Classical Heisenberg spins on the square tube, with J₁, J₁′ and J₂

The infinite square tube consists of the integer points (x, y, z) with y and z each 0 or 1, with metric R² = x² + y² + z². Each site has a classical unit vector S in three dimensions, and H = Σ J Sᵢ·Sⱼ, counting each pair once, with couplings labelled by symmetry class.

class | R² | example | pairs per site
1 | 1 | (0,0,0) to (0,1,0) | 1
1′ | 1 | (0,0,0) to (1,0,0) | 1
2 | 2 | (0,0,0) to (1,1,0), ends share no class-1 neighbours | 2

Bound the ground-state energy per site, E₀, for (J₁, J₁′, J₂) = (−12, −5, 4), (12, 2, 9), (2, 2, 1) and (5, 5, 2).

The Luttinger–Tisza method relaxes |S| = 1 on every site to ⟨|S|²⟩ = 1 on average. The energy is then a quadratic form in Fourier modes, so E₀ ≥ min λ(k), where λ is the lowest eigenvalue of Λ = ½ Σ J e^(ik·r), summed over the separations r from one sublattice to another. Here k·r = ux, and the sublattices are those of (0,0,0), (0,0,1), (0,1,0) and (0,1,1). The nonzero upper entries are
Λ₁₁ = Λ₂₂ = Λ₃₃ = Λ₄₄ = J₁′ cos u
Λ₁₂ = Λ₁₃ = Λ₂₄ = Λ₃₄ = (1/2)J₁ + J₂ cos u

Symmetric points of the zone, with some exact eigenvalues, are:
k₁ = 0°: J₁′ − J₁ − 2J₂, J₁′ (×2), J₁ + J₁′ + 2J₂
k₂ = 180°: J₁ − J₁′ − 2J₂, −J₁′ (×2), 2J₂ − J₁ − J₁′

For (−12, −5, 4), in terms of each class's mean C = ⟨Sᵢ·Sⱼ⟩, the energy per site is E = −12C₁ − 5C₁′ + 8C₂ ≥ −25. A squared sum of the spins a, b, c, … of a cluster is never negative, and averaging it over the cluster's symmetry images constrains these means. Brackets give the classes of its pairs.
On the square a (0,0,0), b (1,0,0), c (0,1,0), d (1,1,0) [ac, bd in class 1; ab, cd in 1′; ad, bc in 2], ⟨|a − b − c + d|²⟩ = 4 − 4C₁ − 4C₁′ + 4C₂, so L₁ = 1 − C₁ − C₁′ + C₂ ≥ 0. So E + 15 = 5L₁ + 7(1 − C₁) + 3(1 + C₂) ≥ 0.
In floating point, λ = −9, −15 at the symmetric points. The least found is −15, at k₂.
Collinear spins at azimuth k·r + φ on the site at r (one φ for each sublattice), with k = 180°, φ = (0°, 0°, 0°, 0°), all at polar angle 90° (as whenever none is given), have C = (1, −1, −1) and E = −15. So E₀ = −15. Relative to the size of the upper bound, the gaps were 67% (bonds) and 0 (squares). The lower bound used only ⟨|S|²⟩ = 1, so it holds for every mode. The uniform mode has eigenvalue −9, so at magnetization M, E ≥ −15 + 6M², and a field h ≥ 12, which adds −hM, saturates the spins.

For (12, 2, 9), E = 12C₁ + 2C₁′ + 18C₂ ≥ −32.
On the right triangle a (0,0,0), b (1,0,0), c (0,1,0) [ac in 1; ab in 1′; bc in 2], ⟨|a + b + 2c|²⟩ = 6 + 4C₁ + 2C₁′ + 4C₂, so L₂ = 3 + 2C₁ + C₁′ + 2C₂ ≥ 0. So E + 28 = 2L₂ + 8(1 + C₁) + 14(1 + C₂) ≥ 0.
Here λ = −28, −8 at the symmetric points. The least found is −28, at k₁.
Collinear spins with k = 0°, φ = (0°, 180°, 180°, 0°) have C = (−1, 1, −1) and E = −28. So E₀ = −28. The gaps were 14% (bonds) and 0 (squares).

For (2, 2, 1), E = 2C₁ + 2C₁′ + 2C₂ ≥ −6.
On the sites of L₁, ⟨|a + b + c + d|²⟩ = 4 + 4C₁ + 4C₁′ + 4C₂, so L₃ = 1 + C₁ + C₁′ + C₂ ≥ 0. So E + 2 = 2L₃ ≥ 0.
Here λ = −2, −2 at the symmetric points. The least found is −2, at every k sampled.
Collinear spins with k = 0°, φ = (0°, 180°, 180°, 0°) have C = (−1, 1, −1) and E = −2. So E₀ = −2. The gaps were 200% (bonds) and 0 (squares).

For (5, 5, 2), E = 5C₁ + 5C₁′ + 4C₂ ≥ −14. Better, E + 6 = 4L₃ + (1 + C₁) + (1 + C₁′) ≥ 0.
Here λ = −4, −6 at the symmetric points. The least found is −6, at k₂.
Collinear spins with k = 180°, φ = (0°, 180°, 180°, 0°) have C = (−1, −1, 1) and E = −6. So E₀ = −6. The gaps were 133% (bonds) and 0 (squares).